Relaxation rate of the East model with a softened constraint

In equilibrium the sites of an infinite chain independently hold 0 or 1, with probabilities 4/5 and 1/5. Site i is redrawn at rate 1 if site i + 1 is 1, and at rate 1/4 otherwise. Bound the generator's gap Δ.

All bounds are rounded outwards (lower ones down, upper ones up). The percentage width comes from the printed bounds, as does the percentage after “at least”, which is rounded down.

Minus the generator is H = Σhᵢ, where hᵢ = g(1 − average over site i), and the rate g depends on the context, which is written with a dot for that site. Comparison with independent sites gives Δ ≥ 1/4.

On 2 free sites (in parentheses) between fixed ones, the nonzero blocks of H are
(00,01,10,11)0: [[2,−1,−1,0], [−4,8,0,−4], [−4,0,5,−1], [0,−16,−4,20]]/20, characteristic polynomial x(4x − 1)(20x² − 30x + 7), eigenvalues 0, 1/4, (15 − √85)/20, (15 + √85)/20
(00,01,10,11)1: [[5,−4,−1,0], [−16,20,0,−4], [−4,0,8,−4], [0,−16,−16,32]]/20, characteristic polynomial x(x − 1)(20x² − 45x + 13), eigenvalues 0, (45 − √985)/40, 1, (45 + √985)/40

On 3 free sites, the nonzero blocks of H are
(000,001,010,011,100,101,110,111)0: [[3,−1,−1,0,−1,0,0,0], [−4,9,0,−4,0,−1,0,0], [−4,0,9,−1,0,0,−4,0], [0,−16,−4,24,0,0,0,−4], [−4,0,0,0,6,−1,−1,0], [0,−4,0,0,−4,12,0,−4], [0,0,−16,0,−4,0,21,−1], [0,0,0,−16,0,−16,−4,36]]/20, characteristic polynomial x(4x − 1)(4x − 5)(20x² − 30x + 7)(400x³ − 1200x² + 815x − 147), eigenvalues 0, 1/4, (15 − √85)/20, 0.299, 0.580, …
(000,001,010,011,100,101,110,111)1: [[6,−4,−1,0,−1,0,0,0], [−16,21,0,−4,0,−1,0,0], [−4,0,12,−4,0,0,−4,0], [0,−16,−16,36,0,0,0,−4], [−4,0,0,0,9,−4,−1,0], [0,−4,0,0,−16,24,0,−4], [0,0,−16,0,−4,0,24,−4], [0,0,0,−16,0,−16,−16,48]]/20, characteristic polynomial x(x − 1)(4x − 5)(20x² − 45x + 13)(100x³ − 450x² + 515x − 117), eigenvalues 0, 0.301, (45 − √985)/40, 1, 5/4, …

A short certificate, checked exactly, is M = {h₁,h₂} + ΣᵢΣ_P aᵢ(P) g(P) Pᵢ ≥ 0, where h = Σg(P) P, with one projector P for each context:
context | g | a₁, a₂ | g − Σa
·0 | 1/4 | 0.02, 0.01 | 0.22
·1 | 1 | 0.6, 0.18 | 0.22
The anticommutators have total weight 1 at distance 1, as in H², and farther terms commute and have products ≥ 0. So the translates of M add up to at most H² − 0.22H, and Δ ≥ 0.22.

Upper bounds. A test function Σₓe^(ikx)uₓ gives Δ ≤ f/S, its Dirichlet form over its variance, per site. Below, [w] is 1 where the string w occurs and 0 elsewhere. For u = [000] at k = 0, f sums probability × rate × |change|² over one direction of each move that contributes: 00(1→0)00 256/3125 × 1/5 × 9; 00(1→0)01 64/3125 × 1/5 × 4; 00(1→0)1 16/625 × 4/5 × 1; 10(1→0)00 64/3125 × 1/5 × 4; 10(1→0)01 16/3125 × 1/5 × 1; 1(1→0)00 16/625 × 1/5 × 1. S is the Fourier sum of the covariances at all distances, and both come from unrounded values. The best few distinct bounds from each length of string, with k the best multiple of π/2 or π/3 for each u:
u | mean | covariance at distance 0, 1, … | k | S | f | Δ ≤
[0] | 4/5 | 4/25 | 0 | 4/25 | 8/125 | 2/5
[00] | 16/25 | 144/625, 64/625 | 0 | 272/625 | 84/625 | 21/68
[10] | 4/25 | 84/625, −16/625 | π | 116/625 | 36/625 | 9/29
[000] | 64/125 | 0.250, 0.147, 0.0655 | 0 | 2112/3125 | 3232/15625 | 101/330
[100] | 16/125 | 0.112, −256/15625, −256/15625 | π/2 | 2256/15625 | 788/15625 | 197/564
[0000] | 256/625 | 0.242, 0.160, 0.0944, 0.0419 | 0 | 0.834 | 0.266 | 0.319
[00000] | 1024/3125 | 0.220, 0.155, 0.102, 0.0604, … | 0 | 0.9090 | 0.3065 | 0.338
[000000] | 0.262 | 0.193, 0.141, 0.0991, 0.0655, … | 0 | 0.9162 | 0.3288 | 0.359
Optimizing u on 2, 3, 7, 9 sites (2, 4, 64, 256 parameters, 0.5 s) gives Δ ≤ 0.3048, 0.29945, 0.299161, 0.299161.

Lower bounds. Let εₘ be the least nonzero level of m consecutive terms with the worst fixed boundary. Terms more than 1 apart commute, so their products are ≥ 0, and ‖h‖ ≤ 1. Squaring the block and adding its translates, as Knabe did, then gives Δ ≥ (mεₘ − 1)/(m − 1). Gosset and Mozgunov's weights j(m + 1 − j) on the terms give (275/288)(ε₉ − 3/55) at m = 9. More flexibly, a semidefinite program makes Σᵢⱼhᵢhⱼ/(m − |i − j|) − γΣhᵢ/m + Y⊗1 − 1⊗Y ≥ 0 on the block, where Y acts on the excited states of m − 1 terms, within each class of strings that they connect. Over all translates Y cancels and only distant products are missing, so H² ≥ γH and Δ ≥ γ.
m | largest matrix | εₘ ≥ | that boundary | Knabe | Gosset–Mozgunov | unknowns in Y | γ | seconds
2 | 4 | 1/4 | …0 | none | none | 2 | 0.233 | 0.01
3 | 8 | 1/4 | …0 | none | none | 12 | 0.29835 | 0.02
4 | 16 | 1/4 | …0 | none | 5/84 | 56 | 0.299137 | 0.03
5 | 32 | 1/4 | …0 | 1/16 | 0.117 | – | not run | <0.01
6 | 64 | 1/4 | …0 | 1/10 | 4/27 | – | not run | <0.01
7 | 128 | 0.249999 | …0 | 0.124 | 0.166 | – | not run | 0.02
8 | 256 | 0.249999 | …0 | 0.142 | 0.178 | – | not run | 0.07
9 | 512 | 0.249999 | …0 | 0.156 | 0.186 | – | not run | 0.4

What mattered at m = 4. Each version of that inequality is limited by a worst block state (uncertified), whose products at distance 0, 1, … add up to about the best γ, in units of its energy. With Y = 0 it has ≈0, ≈0, ≈0, 100% of its energy on successive terms, whereas Y forces equal shares.
version | % of its energy in the leading contexts | products by distance | γ
Y = 0 | ·0: 100 | 0.250, ≈0, ≈0, ≈0 | 0.249
no products beyond distance 1 | ·0: 93, ·1: 7 | 0.302, −0.012 | 0.2899
full | ·0: 90, ·1: 10 | 0.321, −0.028, 0.006, 0.0001 | 0.299137

So 0.299137 ≤ Δ ≤ 0.299161, a width of 0.0080% of the upper bound. The level ε₉ ≤ 0.250001, with ≈0, ≈0, ≈0, ≈0, ≈0, ≈0, ≈0, ≈0, 100% of its energy on successive terms, lies at least 16% below Δ: the ends put it inside the bulk gap.